Moment hierarchy for a Kitaev–Heisenberg-type model on a three-coordinated tetragonal net, K = (−1, −1), J = −0.2

Spins 1/2 with Pauli matrices σ = (X, Y, Z) sit on an infinite three-coordinated tetragonal net. Its 3D cell has eight sites (A1 to A8), and A7(−1,0,0) is A7 shifted by (−1,0,0) cells. Each cell's twelve bonds form two symmetry classes:
class 1, K₁ = −1: x-bonds A1–A6, A2–A7, A3–A5, A4–A8; y-bonds A1–A3, A2–A4, A5–A6, A7–A8 (making squares)
class 2, K₂ = −1: z-bonds A1–A2, A3–A7(−1,0,0), A4–A6(0,−1,0), A5–A8(0,1,1) (making dimers)
H = Σ K σᵞᵢσᵞⱼ + J Σ σᵢ·σⱼ counts each bond once, with J = −0.2. Here γ is the bond's own axis. Bound the ground-state energy per site, e.

Bounds and proved ranges are rounded outwards (lower ends down, upper ends up). Gaps and percentages come from the printed numbers.

Let k₁, k₂ be the means of ⟨σᵞσᵞ⟩ over each class and c₁, c₂ those of ⟨σ·σ⟩ over each class. Then e = −k₁ − 0.5 k₂ − 0.2 c₁ − 0.1 c₂. A symmetry that permutes the bonds' axes permutes X, Y and Z with them, by a rotation that includes time reversal if the permutation is odd. One bond is diagonal in Bell states, with levels 1.6, 0.8, −1.2, −1.2. Term by term, e ≥ −(3/2) × 1.2 = −1.8000.

Any state bounds e from above. These repeat a unit along the given cell vectors, perhaps with commuting or disjoint gates on top, so that interval arithmetic can evaluate them on the infinite lattice.
optimized unit | repeated by | e ≤
eight unentangled spins | (1,0,0) (0,1,0) (0,0,1) | −0.8 + 10⁻⁶
eight spins with 12 commuting gates exp(−iθSᶻSᶻ), one a bond, in local axes | (1,0,0) (0,1,0) (0,0,1) | −0.9661
one 16-site cluster | (1,1,2) (1,0,0) (0,1,0) | −0.9821
one 16-site cluster joined by three 4-site gates | (1,1,0) (1,0,1) (0,1,1) | −0.9883

The matrix ⟨P†Q⟩ over any list of operators is positive semidefinite in every state. A ground state averaged over symmetries keeps its energy, so entries can be equated under translations and 16 point operations, and many vanish or coincide by spin symmetries and time reversal. Optimizing over the remaining entries, or moments, is a semidefinite program, whose dual certificate is verified in interval arithmetic. The list is centred on A1, with 1 included, and reach is the sum of an operator's sites' distances from the centre, in bonds. For example, with A1, A6, A3, A2 as sites 0 to 3, the matrix's real part includes
P \ Q | X₀ | X₁ | X₂ | iZ₀Y₂ | iZ₀Y₃
X₀ | 1 | k₁ | ⟨X₀X₂⟩ | k₁ | ⟨Y₀Y₃⟩
X₁ | k₁ | 1 | ⟨X₁X₂⟩ | 0 | 0
X₂ | ⟨X₀X₂⟩ | ⟨X₁X₂⟩ | 1 | −⟨Z₀Z₂⟩ | 0
iZ₀Y₂ | k₁ | 0 | −⟨Z₀Z₂⟩ | 1 | ⟨Y₂Y₃⟩
iZ₀Y₃ | ⟨Y₀Y₃⟩ | 0 | 0 | ⟨Y₂Y₃⟩ | 1

rung | operators added (how many) | moments | e ≥ | relative gap to −0.9883 | uncertified k₁, k₂, c₁, c₂ | seconds
1 | X, Y, Z to reach 1 (12); H's own bond strings to reach 1 (9) | 10 | −1.1442 | 16% | 0.58, 0.58, 0.93, 0.93 | <0.1
2 | X, Y, Z to reach 3 (51); H's own bond strings to reach 5 (54) | 327 | −1.1442 | 16% | 0.58, 0.58, 0.93, 0.93 | 0.1
3 | other Pauli strings on bonds to reach 5 (108) | 653 | −1.0757 | 8.8% | 0.55, 0.56, 0.82, 0.82 | 0.3
4 | products of spins two steps apart to reach 2 (72) | 1284 | −1.0627 | 7.5% | 0.55, 0.58, 0.75, 0.73 | 1
5 | three-spin products to reach 2 (81) | 1358 | −1.0392 | 5.2% | 0.57, 0.46, 0.80, 0.75 | 1
6 | other Pauli strings on bonds to reach 7 (198); three-spin products to reach 5 (351) | 4106 | −1.0275 | 4.0% | 0.57, 0.46, 0.79, 0.75 | 15
Three-spin products live on connected triples.

Starting from rung 5's −1.0392, each group of operators is either dropped or extended by one shell, and the extensions' gains were used to choose rung 6:
operators | e ≥ if dropped | next reach (how many) | moments | e ≥ if extended
X, Y, Z | −1.0457 | 4 (90) | 1859 | −1.0391
H's own bond strings | −1.0394 | 7 (99) | 2035 | −1.0374
other Pauli strings on bonds | −1.0458 | 7 (198) | 2256 | −1.0358
products of spins two steps apart | −1.0423 | 4 (180) | 2569 | −1.0368
three-spin products | −1.0627 | 3 (243) | 1652 | −1.0296
Dropping three-spin products costs most, 0.0235 or 46% of that rung's gap. Of the extensions that were run, that of three-spin products gains most, 0.0096 or 19% of that rung's gap. Adding other Pauli strings on bonds gained 0.0685 at first, but only 0.0066 of that is lost by dropping them now.

Rung 6 raises the −1.8000 found by hand to −1.0275, with a separate certificate that isn't printed. So −1.0275 ≤ e ≤ −0.9883, which is 0.1883 to 0.2275 below the unentangled state's −0.8. Diagonalizing 16 sites with periods (1,1,0) (1,0,1) (0,1,1) gives an uncertified −1.0074. Minimizing and maximizing a mean under rung 5 and e ≤ −0.9883 bounds it too.
symmetry-averaged mean | rung 6, uncertified | best trial state | proved range
k₁ | 0.567 | 0.599 | 0.287 to 0.687
k₂ | 0.456 | 0.303 | 0.130 to 0.860
c₁ | 0.786 | 0.846 | not run
c₂ | 0.747 | 0.686 | 0.145 to 0.986

At other values of J, rung 5 and a state with commuting gates, its repeating unit and angles chosen afresh for each row, give these bounds, beside the rung's uncertified means:
J | e ≥ | e ≤ | relative gap | k₁ | k₂ | c₁ | c₂
−0.8 | −1.8325 | −1.7938 | 2.2% | 0.50 | 0.42 | 0.94 | 0.93
−0.6 | −1.5553 | −1.4945 | 4.1% | 0.52 | 0.43 | 0.91 | 0.90
−0.4 | −1.2881 | −1.2325 | 4.5% | 0.55 | 0.44 | 0.87 | 0.85
0 | −0.8289 | −0.7204 | 15% | 0.57 | 0.51 | 0.57 | 0.51
0.2 | −0.7215 | −0.6853 | 5.3% | 0.55 | 0.45 | 0.25 | 0.07
0.6 | −0.8186 | −0.8099 | 1.1% | 0.19 | 0.16 | −0.60 | −0.65